Order of two Bloch levels at Γ in a rhombohedral lattice with space group R3̄c

A particle in the infinite continuum has H = −∇² + V, with

V = 0.8 C₁
C₁ = cos(3x − 2y − z) − cos(3x − y + z) − cos(2x − 3y − z) + cos(2x + y + z) + cos(x − 3y + z) − cos(x + 2y − z)

The coordinates are the phases bᵢ·r of the conventional cell's reciprocal basis, so ∇² = ∂x² + ∂x∂y + ∂y² + 0.75∂z², with energies in units of ħ²b₁²/2m. Reciprocal vectors G = (h, j, l) have integer entries with j + l − h divisible by 3, and |G|² = h² + hj + j² + 0.75l².

At Bloch vector k = (0, 0, 0), sector A is odd under (x, y, z) → (−x + y, y, z + π) and (−x, −x + y, −z + π). Sector B is even under (−x + y, y, z + π), and odd under (−x, −y, −z). Bound their lowest levels, E_A and E_B, and Δ = E_B − E_A.

Bounds are rounded outwards (lower ones down, upper ones up), and each term in a sum's upper bound is rounded up. Percentages, and bounds on Δ for this V, come from the printed numbers.

Term by term V ≥ −(0.8×6) = −4.8, and subdividing the cell proves V ≥ v = −3.52.

Sector A has symmetrized waves of kinetic energy 1.75, 4.75, 6.75, …, of which three are needed.

function | kinetic energy t | mean square
f₁ = cos(x + z) + cos(y − z) + cos(x − y − z) | 1.75 | 3/2
f₂ = cos(3x − 2y + 2z) − cos(3x − y − 2z) − cos(2x − 3y + 2z) + cos(2x + y − 2z) + cos(x − 3y − 2z) − cos(x + 2y + 2z) | 10 | 3
f₃ = cos(4x − 3y − 2z) − cos(4x − y + 2z) − cos(3x − 4y − 2z) + cos(3x + y + 2z) + cos(x − 4y + 2z) − cos(x + 3y − 2z) | 16 | 3

C₁f₁ = −(1/2) f₂ + (1/2) f₃
Vf₁ = −0.4 f₂ + 0.4 f₃

So f₁ has energy θ = 1.75, and squared couplings (after normalization) w₂ = 0.4²×2 = 0.32 and w₃ = 0.4²×2 = 0.32. W = V − v is nonnegative with mean 3.52 in f₁, so Cauchy–Schwarz gives W ≥ |Wf₁⟩⟨Wf₁|/⟨f₁, Wf₁⟩ (Aronszajn). This rank-one term lifts the lowest level of −∇² + v from −1.77 to at least E, for any E between that and the next level, 1.23, at which Σ w/(t + v − E) ≤ 3.52²/(E + 1.77) − 3.52. At E = 1.22 the left side is 0.32/5.26 + 0.32/11.26 ≤ 0.061 + 0.029 = 0.090 and the right is at least 0.623, so E_A ≥ 1.22. V averages 0 in f₂, so f₁ + u f₂ has energy (1.75 − 1.6 u + 20 u²)/(1 + 2 u²), and u = 0.048 gives E_A ≤ 1.72.

Sector B starts at t = 1.75, 3, 4, …, of which eleven are needed.

function | t | mean square
g₁ = sin(x + z) + sin(x − y − z) | 1.75 | 1
g₂ = sin(x − 2y) − sin(x + y) | 3 | 1
g₃ = sin(2x + 2z) − sin(2x − 2y − 2z) | 7 | 1
g₄ = sin(2y − 2z) | 7 | 1/2
g₅ = sin 3x − sin(3x − 3y) | 9 | 1
g₆ = sin 3y | 9 | 1/2
g₇ = sin(2x − 3y + 2z) − sin(2x + y − 2z) | 10 | 1
g₈ = sin(x − 3y − 2z) − sin(x + 2y + 2z) | 10 | 1
g₉ = sin(2x − 4y) − sin(2x + 2y) | 12 | 1
g₁₀ = sin(4x − 3y − 2z) − sin(4x − y + 2z) | 16 | 1
g₁₁ = sin(3x − 4y − 2z) − sin(3x + y + 2z) | 16 | 1

C₁g₁ = (1/2) g₂ + (1/2) g₃ + g₄ + (1/2) g₅ + g₆ + (1/2) g₇ + (1/2) g₈ + (1/2) g₉ + (1/2) g₁₀ − (1/2) g₁₁
Vg₁ = 0.4 g₂ + 0.4 g₃ + 0.8 g₄ + 0.4 g₅ + 0.8 g₆ + 0.4 g₇ + 0.4 g₈ + 0.4 g₉ + 0.4 g₁₀ − 0.4 g₁₁

Here θ = 1.75, and w₂ = 0.4² = 0.16, w₃ = 0.4² = 0.16, w₄ = 0.8²/2 = 0.32, w₅ = 0.4² = 0.16, w₆ = 0.8²/2 = 0.32, w₇ = 0.4² = 0.16, w₈ = 0.4² = 0.16, w₉ = 0.4² = 0.16, w₁₀ = 0.4² = 0.16 and w₁₁ = 0.4² = 0.16. Now W has mean 3.52, and E = −0.55 lies between −1.77 and −0.52. The sum is 0.16/0.03 + 0.48/4.03 + 0.48/6.03 + 0.32/7.03 + 0.16/9.03 + 0.32/13.03 ≤ 5.334 + 0.120 + 0.080 + 0.046 + 0.018 + 0.025 = 5.623, against 3.52²/1.22 − 3.52 ≥ 6.636, so E_B ≥ −0.55. V averages 0 in g₂, so g₁ + u g₂ has energy (1.75 + 0.8 u + 3 u²)/(1 + u²), and u = −0.29 gives E_B ≤ 1.64.

So far −2.27 ≤ Δ ≤ 0.42, which leaves the order open. Now let P project on a sector's n functions of least kinetic energy, listed above or not. Ritz's upper bound ignores the rest. Schur's lower bound keeps the couplings to them, but lowers V to −3.52 among them. Aronszajn's lowers W = V + 3.52 ≥ 0 to WP(PWP)⁻¹PW, and also bounds the second level, which Temple's inequality needs.

sector | n | Ritz (upper) | Schur | Aronszajn | Temple | (upper − best lower)/splitting | time
A | 1 | 1.75 | 1.22 | 1.22 | no bound | 175% | 3 ms
A | 3 | 1.750 | 1.651 | 1.657 | 1.491 | 31% | 3 ms
A | 7 | 1.710 | 1.679 | 1.680 | 1.600 | 9.9% | 3 ms
A | 16 | 1.68727 | 1.68698 | 1.68698 | 1.68501 | 0.096% | 4 ms
A | 37 | 1.687037 | 1.687015 | 1.687015 | 1.686769 | 0.0073% | 6 ms
A | 82 | 1.68701703 | 1.68701701 | 1.68701701 | 1.68701670 | 6.6×10⁻⁶% | 12 ms
B | 1 | 1.75 | −0.60 | −0.55 | no bound | 761% | 3 ms
B | 4 | 1.64 | 0.71 | 0.98 | no bound | 218% | 4 ms
B | 10 | 1.53 | 1.29 | 1.31 | 0.23 | 73% | 4 ms
B | 24 | 1.414 | 1.377 | 1.378 | 1.041 | 12% | 6 ms
B | 54 | 1.3857 | 1.3846 | 1.3846 | 1.3636 | 0.36% | 10 ms
B | 122 | 1.384765 | 1.384737 | 1.384737 | 1.383854 | 0.0093% | 28 ms
B | 276 | 1.38473927 | 1.38473921 | 1.38473921 | 1.38473672 | 2.0×10⁻⁵% | 0.1 s

Hence −0.30227782 ≤ Δ ≤ −0.30227774, and B is lower. Among all the levels at this k (uncertified), E_A is band 7 and E_B is shared by bands 5 and 6.

First-order perturbation theory gives Δ = 0, missing the splitting. Second order gives 1.75 − 0.32/8.25 − 0.32/14.25 ≈ 1.68876 for A, which is provably too high, by about 0.58% of |Δ|. For B it gives 1.75 − 0.16/1.25 − 0.48/5.25 − 0.48/7.25 − 0.32/8.25 − 0.16/10.25 − 0.32/14.25 ≈ 1.38751, which is provably too high, by about 0.92% of |Δ|.

With λV in place of V, the two unrounded second-order sums predict Δ ≈ −0.3012 λ².

λ | predicted | certified Δ
−1 | −0.301 | [−0.303, −0.302]
0.25 | −0.0188 | [−0.0189, −0.0188]
0.5 | −0.0753 | [−0.0754, −0.0753]
1 | −0.301 | [−0.303, −0.302]
2 | −1.20 | [−1.19, −1.18]
4 | −4.82 | [−3.45, −3.43]